Casimir bounds for Fe₆Cr₂ as a butterfly with four outer sites

Sites 1, 2, 5, 6, 7, 8 are Fe³⁺ (s = 5/2); sites 3, 4 are Cr³⁺ (s = 3/2). H = Σ J Sᵢ·Sⱼ over 13 bonds (model values, cm⁻¹):
J = 50 on 1–2, 1–5, 1–6, 2–7, 2–8
J = 12 on 3–5, 3–7, 4–6, 4–8
J = 10 on 1–3, 1–4, 2–3, 2–4
Bound E₀, the lowest of its 746,496 energies, by splitting H into solvable pieces.

Bounds are rounded outwards (lower ones down, upper ones up). Gaps, the slack and its shares come from the printed numbers.

If H is a sum of pieces, E₀ is at least the sum of their lowest eigenvalues. S(A) sums the spins on the sites A, so S(A)² = Σ s(s+1) + 2Σ Sᵢ·Sⱼ. Two such spins of sizes a and b, coupled to c (written a ⊗ b → c), have S(A)·S(B) = [c(c+1) − a(a+1) − b(b+1)]/2. Images are under the 4 symmetries generated by (3 4)(5 6)(7 8) and (1 2)(5 7)(6 8).

Minimizing each bond, E₀ ≥ −5×50×(5/2)×(5/2 + 1) − 4×10×(3/2)×(5/2 + 1) − 4×12×(3/2)×(5/2 + 1) = −2649.5. That would need S₁·S(2…6) = −3×8.75 − 2×5.25 = −36.75, below its minimum −28.75.

A star is a site with some of its neighbours. A linear program shares the couplings among stars:
  10 S₁·S(3,4,5,6) ≥ −10×(5/2)×(8 + 1) = −225; likewise S₂·S(3,4,7,8)
  25 S₁·S(2,5,6) ≥ −25×(5/2)×(15/2 + 1) = −531.25; likewise S₂·S(1,7,8)
  15 S₁·S(5,6) ≥ −15×(5/2)×(5 + 1) = −225; likewise S₂·S(7,8)
  12 S₃·S(5,7) ≥ −12×(3/2)×(5 + 1) = −108; likewise S₄·S(6,8)
Pairs in several pieces get their full J: 2×25 = 50 on 1–2; 25 + 15 + 10 = 50 on 1–5 (and pairs equivalent by symmetry). So E₀ ≥ −2×225 − 2×531.25 − 2×225 − 2×108 = −2178.5. No weights do better: ⟨Sᵢ·Sⱼ⟩ = −6.25 on 1–2; −3.75 on 1–3, 1–4, 2–3, 2–4; −7.5 on 1–5, 1–6, 2–7, 2–8; −4.5 on 3–5, 3–7, 4–6, 4–8 obeys all such inequalities at this energy. But it makes S(1,3,5)² = 21.25 + 2×(−3.75 − 7.5 − 4.5) = −10.25, below its minimum 0.75.

Adding triangles:
  25 S₁·S(2,5,6) ≥ −25×(5/2)×(15/2 + 1) = −531.25; likewise S₂·S(1,7,8)
  15 S₁·S(5,6) ≥ −15×(5/2)×(5 + 1) = −225; likewise S₂·S(7,8)
  5 S(1,3,5)² ≥ 5×(1/2)×(3/2) = 3.75; likewise S(1,4,6)², S(2,3,7)² and S(2,4,8)²
  2 S₃·S(5,7) ≥ −2×(3/2)×(5 + 1) = −18; likewise S₄·S(6,8)
Pairs in several pieces get their full J: 2×25 = 50 on 1–2; 25 + 15 + 10 = 50 on 1–5; 10 + 2 = 12 on 3–5 (and pairs equivalent by symmetry). Subtract the squares' s(s+1) terms, 40×8.75 + 20×3.75 = 425. So E₀ ≥ −2×531.25 − 2×225 + 4×3.75 − 2×18 − 425 = −1958.5. Bicliques such as S(1,2)·S(3,4) gain nothing.

S(A)², S(B)² and S(A)·S(B) commute, so mixed pieces are solvable too, bonded or not:
  25 S₁·S(2,5,6) + (11/10) S(2,5,6)² is least at 5/2 ⊗ 15/2 → 5: 25×(−85/4) + (11/10)×(255/4) = −3689/8 [2 images]
  (61/5) S₁·S(3,5,6) + (61/22) S(3,5,6)² is least at 5/2 ⊗ 11/2 → 3: (61/5)×(−65/4) + (61/22)×(143/4) = −793/8 [4 images]
  −(11/5) S₁·S(3,7) + (11/12) S(3,7)² is least at 5/2 ⊗ 3 → 11/2: −(11/5)×(15/2) + (11/12)×12 = −11/2 [4 images]
  (3/5) S₁·S(5,6) − (11/10) S(5,6)² is least at 5/2 ⊗ 5 → 5/2: (3/5)×(−15) − (11/10)×30 = −42 [2 images]
  −(61/11) S₅·S(4,6) + (305/132) S(4,6)² is least at 5/2 ⊗ 3 → 11/2: −(61/11)×(15/2) + (305/132)×12 = −305/22 [4 images]
Pairs in several pieces get their full J: 2×25 = 50 on 1–2; 61/5 − 11/5 = 10 on 1–3; 25 + 2×61/5 + 3/5 = 50 on 1–5; 11/5 − 11/5 = 0 on 1–7; 61/11 + 305/66 + 11/6 = 12 on 3–5; 61/11 − 61/11 = 0 on 3–6; 2×61/11 + 11/5 − 11/5 − 2×61/11 = 0 on 5–6 (and pairs equivalent by symmetry). Subtract the squares' s(s+1) terms, (2051/55)×(35/4) + 24×(15/4) = 18317/44. So E₀ ≥ −2×3689/8 − 4×793/8 − 4×11/2 − 2×42 − 4×305/22 − 18317/44 = −3793/2.

Any state's mean energy bounds E₀ from above. A collinear state with 2, 5, 6 down frustrates 1–3, 1–4, 3–7, 4–8 and gives −5×312.5 − 2×45 − 2×37.5 + 2×37.5 + 2×45 = −1562.5. In a coupled state Sᵢ acts as gᵢS(A) (projection theorem), with g = 1 at first. Joining A to B adds the energy K times the product S(A)·S(B), where K = Σ J gᵢgⱼ over the bonds between them:
  Align S(1,7,8) to 15/2: g = 1/3.
  Align S(2,5,6) to 15/2: g = 1/3.
  Align S(3,4) to 3: g = 1/2.
  S(1,7,8) with S(2,5,6), 15/2 ⊗ 15/2 → 1: product (2 − 63.75 − 63.75)/2 = −62.75, K = 5×50×(1/3)×(1/3) = 250/9, energy −31375/18; g scales by 1/2 and 1/2.
  S(1,2,5,6,7,8) with S(3,4), 1 ⊗ 3 → 2: product (6 − 2 − 12)/2 = −4, K = 4×10×(1/6)×(1/2) + 4×12×(1/6)×(1/2) = 22/3, energy −88/3.
So E₀ ≤ −31375/18 − 88/3 = −31903/18, with S = 2.

method | certified E₀ | relative gap to −1804.9
13 bonds | ≥ −2649.5 | 47%
+ 78 stars | ≥ −2178.5 | 21%
+ 6 triangles | ≥ −1958.5 | 8.5%
+ 5 bicliques | ≥ −1958.5 | 8.5%
16 pieces as above | ≥ −1896.5 | 5.1%
SDP, ⟨O†O⟩ ≥ 0 for O linear in the spins (10 moments, <0.1 s) | ≥ −2209.5 | 22%
SDP, O quadratic (128 moments, 0.1 s) | ≥ −1810.0 | 0.28%
collinear | ≤ −1562.5 | 13%
coupled | ≤ −1772.3 | 1.8%
matrix-product state (80 multiplets kept, S = 1, 1 s) | ≤ −1804.9 | 0

Uncertified ⟨Sᵢ·Sⱼ⟩, averaged over images, in the matrix-product state (coupled state in brackets): −6.42 (−6.97) on 1–2, 0.19 (−0.33) on 1–3, −7.17 (−6.97) on 1–5, −1.20 (−0.33) on 3–5. The last split's slack, −1804.9 + 1896.5 = 91.6, divides among its pieces by how far their means in that state (from unrounded correlations) exceed their minima:
piece | mean | minimum | share with images
12.2 S₁·S(3,5,6) + (61/22) S(3,5,6)² | −89.5 | −99.125 | 42%
−(61/11) S₅·S(4,6) + (305/132) S(4,6)² | −7.6 | −305/22 | 27%
25 S₁·S(2,5,6) + 1.1 S(2,5,6)² | −450.9 | −461.125 | 22%
−2.2 S₁·S(3,7) + (11/12) S(3,7)² | −4.0 | −5.5 | 7%
0.6 S₁·S(5,6) − 1.1 S(5,6)² | −41.25 | −42 | 2%